An exciton in one subband of a thick well in a magnetic field

The attraction v is the mean of 1/√(r² + z²) over a Gaussian separation z with standard deviation w = 0.1. In excitonic units the relative motion in the continuum plane has H = −½∇² + V, with V = −v + 0.125r² for equal masses and zero pseudomomentum in a field B = 1. Enclose E, the second level with angular momentum m = 0.

Bounds are rounded outwards (lower ones down, upper ones up), and coefficients so as to lower each tangent and raise the parabola. Gaps and percentages come from the printed numbers.

Near 0, v ≈ 7.979 ln(0.2119/r), and far out v ≈ 1/r − 0.005/r³. Since V ≥ −1/r, the Coulomb level with one node, n = 3/2, gives E ≥ −1²/(2·1.5²) = −2/9. V is convex in 1/r, so it lies above its tangent at r = 1.3, 0.629 − 1.541/r. Hence E ≥ 0.629 − 1.541²/(2·1.5²) ≥ 0.101. V is concave in r², so it lies below the parabola −0.6806 + 0.1719r² that touches at r = 2.2. Its frequency is ω = √0.3438, so E ≤ −0.6806 + 3ω ≤ 1.0785.

Some values, each from the unrounded v:
r | r·v | V | tangent | parabola
0.06 | 0.663 | −11.0 | −25.1 | −0.680
0.2 | 0.913 | −4.56 | −7.08 | −0.674
0.5 | 0.982 | −1.93 | −2.45 | −0.638
1 | 0.995 | −0.870 | −0.912 | −0.509
2 | 0.999 | 6.22e-4 | −0.142 | 0.00700
3 | 0.999 | 0.792 | 0.115 | 0.867
5 | 1.00 | 2.93 | 0.321 | 3.62
10 | 1.00 | 12.4 | 0.475 | 16.5

Temple's E ≥ ⟨H⟩ − variance/(ρ − ⟨H⟩) needs a floor ρ under all but two levels of m = 0. The tangent at r = 2, with n = 5/2, gives 1.498 − 2.997²/(2·2.5²) ≥ 0.779. Counting nodes in a staircase below V gives ρ = 1.73.

Lehmann's and Ritz's bounds from (1 + αr)exp(−αr), with a geometric sequence of α chosen afresh in each row. The moments (uncertified) are Ritz's, and the variance is that of the mixture with the highest Temple bound. Gaps are relative to the last ⟨v⟩.
functions | first α | ratio | ⟨r⟩ | ⟨v⟩ | variance | lower | upper | gap/⟨v⟩ | seconds, given the α
2 | 1.4 | 1.3 | 2.07 | 0.847 | 0.25 | 0.41 | 0.66 | 0.29 | 0.03
3 | 1 | 1.3 | 1.95 | 0.887 | 0.22 | 0.43 | 0.63 | 0.23 | 0.03
4 | 2 | 1.2 | 1.93 | 0.879 | 0.055 | 0.564 | 0.615 | 0.058 | 0.04
6 | 2 | 1.3 | 1.93 | 0.877 | 0.018 | 0.597 | 0.613 | 0.018 | 0.04
9 | 2 | 1.2 | 1.93 | 0.874 | 0.0068 | 0.6057 | 0.6114 | 0.0065 | 0.06
13 | 2 | 1.2 | 1.93 | 0.874 | 0.0012 | 0.6100 | 0.6112 | 0.0014 | 0.09
18 | 2 | 1.2 | 1.93 | 0.874 | 2.3e-4 | 0.61091 | 0.61111 | 2.3e-4 | 0.1

So 0.61091 ≤ E ≤ 0.61111. Half of the variance comes from r < 0.25 with two functions, and from r < 0.0022 with 18. Relative to ⟨v⟩, the earlier lower bounds fall short of the best upper one by 95.3% (Coulomb) and 58% (tangent).

Some low levels:
m, level | tangent | parabola | lower | upper
0, 1 | −1.786 | −0.386 | −1.33474 | −1.33433
1, 1 | 0.101 | 0.467 | 0.30137 | 0.30139
0, 2 | 0.101 | 1.0785 | 0.61091 | 0.61111
2, 1 | 0.779 | 1.0785 | 1.00678 | 1.00680
1, 2 | 0.779 | 1.64 | 1.42397 | 1.42414
0, 3 | 0.779 | 2.18 | 1.7709 | 1.7740
So 2p lies at least 0.309 below 2s.